³⁶Cl in the d5/2–s1/2–d3/2 shell model with a Gaussian force, spin 2

³⁶Cl is modelled as nine protons and eleven neutrons outside an inert ¹⁶O core, in the finite basis of the orbits 0d5/2, 1s1/2 and 0d3/2 at ε = 0, 0.9 and 5.1 MeV. They interact only through the force v exp(−r₁₂²/(0.6 b)²), for oscillator orbitals of length b, with v = −60, −60, 12 and 12 MeV in triplet-even, singlet-even, triplet-odd and singlet-odd states. Bound E, the lowest of the 87 levels with spin I = 2.

Bounds are rounded outwards (lower ones down, upper ones up). Gaps come from the printed numbers.

Diagonal elements of the interaction V, in MeV:
d5/2–d5/2, J = 0…5: −1.99, −1.05, −0.47, −0.71, −0.23, −1.36
d5/2–s1/2, J = 2, 3: −0.43, −1.19 (T = 0) and −0.68, 0.09 (T = 1)
d5/2–d3/2, J = 1…4: −2.49, −1.13, −0.60, −1.36 (T = 0) and 0.15, −0.18, 0.06, −1.08 (T = 1)
s1/2–s1/2, J = 0, 1: −1.68, −1.68
s1/2–d3/2, J = 1, 2: −1.19, −0.68 (T = 0) and 0.09, −0.43 (T = 1)
d3/2–d3/2, J = 0…3: −1.27, −0.85, −0.27, −1.13
Between J = 0 pairs in d5/2, s1/2, d3/2, V ≈ [−1.99, −0.66, −1.75; −0.66, −1.68, −0.54; −1.75, −0.54, −1.27].

Average over all determinants of protons (d5/2)⁶ (s1/2)² (d3/2)¹, neutrons (d5/2)⁶ (s1/2)² (d3/2)³. Pair counts times means of the unrounded V, isospin 0 then 1, are 21·(−1.1006) + 45·(−0.4263) for d5/2–d5/2, 12·(−0.8729) + 36·(−0.2342) for d5/2–s1/2, 12·(−1.2328) + 36·(−0.4065) for d5/2–d3/2, 3·(−1.6831) + 3·(−1.6831) for s1/2–s1/2, 4·(−0.8729) + 12·(−0.2342) for s1/2–d3/2 and 1.875·(−1.0477) + 4.125·(−0.4395) for d3/2–d3/2. With Σε = 24, this centroid, taken without regard to spin, is −86.81.

H is the sum over 190 pairs of V + (ε₁ + ε₂)/19, whose lowest eigenvalues, with their (J, T), are at least −3.587 (0, 1), −3.578 (1, 0), −1.857 (3, 0), −1.761 (2, 1), −1.697 (2, 0), −1.594 (1, 0), −1.363 (5, 0), −1.225 (0, 1), −1.221 (1, 0) and −1.157 (4, 1). So E ≥ 190·(−3.587) ≥ −681.53. By Yang's bound one pair state holds at most 20·6/(2·24) = 5/2 pairs, so filling the multiplets gives E ≥ (15/2)·(−3.587) + (15/2)·(−3.578) + (35/2)·(−1.857) + (75/2)·(−1.761) + (25/2)·(−1.697) + (15/2)·(−1.594) + (55/2)·(−1.363) + (15/2)·(−1.225) + (15/2)·(−1.221) + (115/2)·(−1.157) ≥ −307.80.

Minimizing ⟨H⟩ over two-body density matrices that obey necessary conditions gives a lower bound. Coupled to good angular momentum, the matrix has 63 entries, with ⟨I²⟩ = 6 (which fixes the spin only on average) and ⟨T²⟩ ≥ 2. D, Q and G require ⟨O†O⟩ ≥ 0 for O = aa, a†a† and a†a, and T1 and T2 require ⟨O†O + OO†⟩ ≥ 0 for a†a†a† and a†a†a, in blocks labelled by the rank and isospin of O. Where a row's optimum clearly violates a block not yet imposed, one is named. The last row gives up isospin averaging, to fix exactly Z = 9 valence protons.
conditions | blocks, largest size | E ≥ | gap | violated eigenvalue | time
D | 10, 5 | −482.19 | 10457% | G(1, 0): −29 | 30 ms
DQ | 20, 5 | −92.32 | 116% | G(3, 0): −0.19 | 40 ms
DG | 22, 8 | −92.03 | 108% | Q(1, 0): −0.18 | 60 ms
DQG | 32, 8 | −89.68 | 46% | T2(3/2, 1/2): −0.15 | 70 ms
+T1 | 45, 22 | −89.61 | 44% | T2(3/2, 1/2): −0.074 | 0.1 s
+T2 | 60, 66 | −89.13 | 31% | – | 0.9 s
+sharp Z | 64, 130 | −88.23 | 7.4% | – | 21 s
From above, diagonalization (303 states, 90 ms) gives −87.95. So −88.23 ≤ E ≤ −87.95 MeV, with the lower bound from the +sharp Z row, whose own certificate isn't printed. Gaps to that upper bound are shares of 3.77 MeV, the depth of V's lowest eigenvalue.

In the trial state, the DQG certificate's squares make up its gap of 1.73 MeV (G 59%, Q 41%). Of its 12 G blocks, these matter most. Listed, from unrounded values, are the lowest eigenvalue at the DQ optimum, the MeV lost if the block is dropped, its squares' value in the trial state, and the main transitions in its leading square.
block | eigenvalue | loss | value | transitions
(1, 0) | −0.13 | 0.52 | 0.24 | 44% d3/2→d5/2, 33% d5/2→d5/2, 10% d3/2→s1/2
(3, 0) | −0.19 | 0.23 | 0.54 | 87% d5/2→d5/2, 9% d3/2→d5/2
(2, 0) | −0.13 | 0.22 | 0.14 | 44% d3/2→s1/2, 34% d3/2→d5/2, 13% s1/2→d5/2

The orbits' occupations (uncertified), and the number of pairs in the fullest J = 0 isotriplet:
optimum | d5/2 | s1/2 | d3/2 | pairs
DQ | 11.41 | 3.79 | 4.80 | 4.60
DQG | 11.71 | 3.91 | 4.38 | 3.20
+T1 | 11.56 | 3.91 | 4.53 | 3.28
+T2 | 11.63 | 3.91 | 4.45 | 3.10
diagonalization | 11.88 | 3.96 | 4.16 | 3.00

With ⟨H⟩ ≤ −87.95 added, the last rung proves that the lowest state has, on average, 11.44 to 11.96 nucleons in d5/2, 3.73 to 4.00 in s1/2 and 4.07 to 4.69 in d3/2.